Spectral gap of a quantum graph with 14 vertices and 19 wires

The wires are AB, AG, AK, BC, BE, BG, CD, CE, DF, DJ, EH, FG, FI, GI, HJ, HK, IL, JM, KN of length 1. The Hamiltonian is −d²/dx², with ψ continuous and outgoing slopes that add up to zero at each vertex, so λ₁ = 0. Bound the gap λ₂. Does an extra wire raise it or lower it?

Bounds are rounded outwards (lower ones down, upper ones up). Percentages and ratios come from the printed bounds.

Cutting IL, JM or KN disconnects the graph, so rearrangement compares it only with an interval of the same length 19 (Nicaise): λ₂ ≥ π²/361 ≥ 0.0273.

From above, take ψ linear on each wire, with A = 0, B = 0, C = −1, D = 0, E = −3, F = 6, G = 5, H = −6, I = 10, J = −6, K = −5, L = 12, M = −7, N = −7.

wire | ℓ | ∫ψ′² | ∫ψ | ∫ψ²
AB | 1 | 0 | 0 | 0
AG | 1 | 25 | 5/2 | 25/3
AK | 1 | 25 | −5/2 | 25/3
BC | 1 | 1 | −1/2 | 1/3
BE | 1 | 9 | −3/2 | 3
BG | 1 | 25 | 5/2 | 25/3
CD | 1 | 1 | −1/2 | 1/3
CE | 1 | 4 | −2 | 13/3
DF | 1 | 36 | 3 | 12
DJ | 1 | 36 | −3 | 12
EH | 1 | 9 | −9/2 | 21
FG | 1 | 1 | 11/2 | 91/3
FI | 1 | 16 | 8 | 196/3
GI | 1 | 25 | 15/2 | 175/3
HJ | 1 | 0 | −6 | 36
HK | 1 | 1 | −11/2 | 91/3
IL | 1 | 4 | 11 | 364/3
JM | 1 | 1 | −13/2 | 127/3
KN | 1 | 4 | −6 | 109/3
all | 19 | 223 | 3/2 | 1495/3

With its mean removed, λ₂ ≤ 223/(1495/3 − (3/2)²/19) = 50844/113593 ≤ 0.4476.

On all such functions, ∫ψ′² − 0.42∫ψ² has the diagonal (2.58, 3.44, 2.58, 2.58, 2.58, 2.58, 3.44, 2.58, 2.58, 2.58, 2.58, 0.86, 0.86, 0.86) and the off-diagonals −1.07 for ℓ = 1. Of its pivots 2.58, 3.00, 2.20, 2.06, 0.996, 1.89, −0.223, 10.0, 4.83, 2.42, 2.43, 0.319, 0.187, 0.156, one is negative, so these functions' gap exceeds 0.42. The rest of a general ψ vanishes at the vertices, adds its energy without a cross term, and costs at least π². By Cauchy–Schwarz, 1/λ₂ ≤ 1/0.42 + 1/π², so λ₂ ≥ 0.4028. Dividing the wires into equal elements, the same two arguments give:

length | nodes | lower | upper | width/upper | time
1 | 14 | 0.423 | 0.443 | 4.5% | 1 ms
1/2 | 33 | 0.4264 | 0.4312 | 1.1% | 2 ms
1/4 | 71 | 0.4271 | 0.4283 | 0.28% | 4 ms
1/8 | 147 | 0.42726 | 0.42756 | 0.070% | 10 ms

On a wire of length ℓ, a solution of energy k² is fixed by its end values, which allows an exact count. The number of levels below k² is Σ⌊kℓ/π⌋ plus the number of negative Gaussian pivots of the vertex matrix with diagonal Σ cot kℓ and off-diagonals −1/sin kℓ.

Here every kℓ is below π, so only the pivots count.

k | pivots, A to N | count
0.65369 | 3.92, 4.53, 3.32, 3.10, 1.41, 2.80, −0.969, 8.03, 6.02, 3.51, 3.56, 0.424, 0.189, 4.7×10⁻⁵ | 1
0.6537 | 3.92, 4.53, 3.32, 3.10, 1.41, 2.80, −0.969, 8.03, 6.02, 3.51, 3.56, 0.423, 0.189, −0.00018 | 2

The count alone gives 0.427310 ≤ λ₂ ≤ 0.427324, and its lower bound is 16 times the first one.

An extra wire adds both a connection and some length. The same count is repeated for four of the 91 pairs of vertices, starting where the trial ψ differs most.

added | ℓ | trial ψ at its vertices | new λ₂ ≥ | new λ₂ ≤ | change of midpoint
LM | 1 | 12, −7 | 0.48404 | 0.48405 | +13%
LM | 3 | 12, −7 | 0.30905 | 0.30906 | −28%
LM | 8 | 12, −7 | 0.11766 | 0.11767 | −72%
AI | 1 | 0, 10 | 0.47188 | 0.47189 | +10%
AI | 3 | 0, 10 | 0.37808 | 0.37809 | −12%
AI | 8 | 0, 10 | 0.15951 | 0.15952 | −63%
FL | 1 | 6, 12 | 0.39820 | 0.39821 | −6.8%
FL | 3 | 6, 12 | 0.27816 | 0.27817 | −35%
FL | 8 | 6, 12 | 0.11784 | 0.11785 | −72%
CD | 1 | −1, 0 | 0.42726 | 0.42727 | −0.01%
CD | 3 | −1, 0 | 0.42068 | 0.42069 | −1.6%
CD | 8 | −1, 0 | 0.16238 | 0.16239 | −62%

Among these, the largest rise is 13%, for LM of length 1, and the largest fall is 72%, for LM of length 8.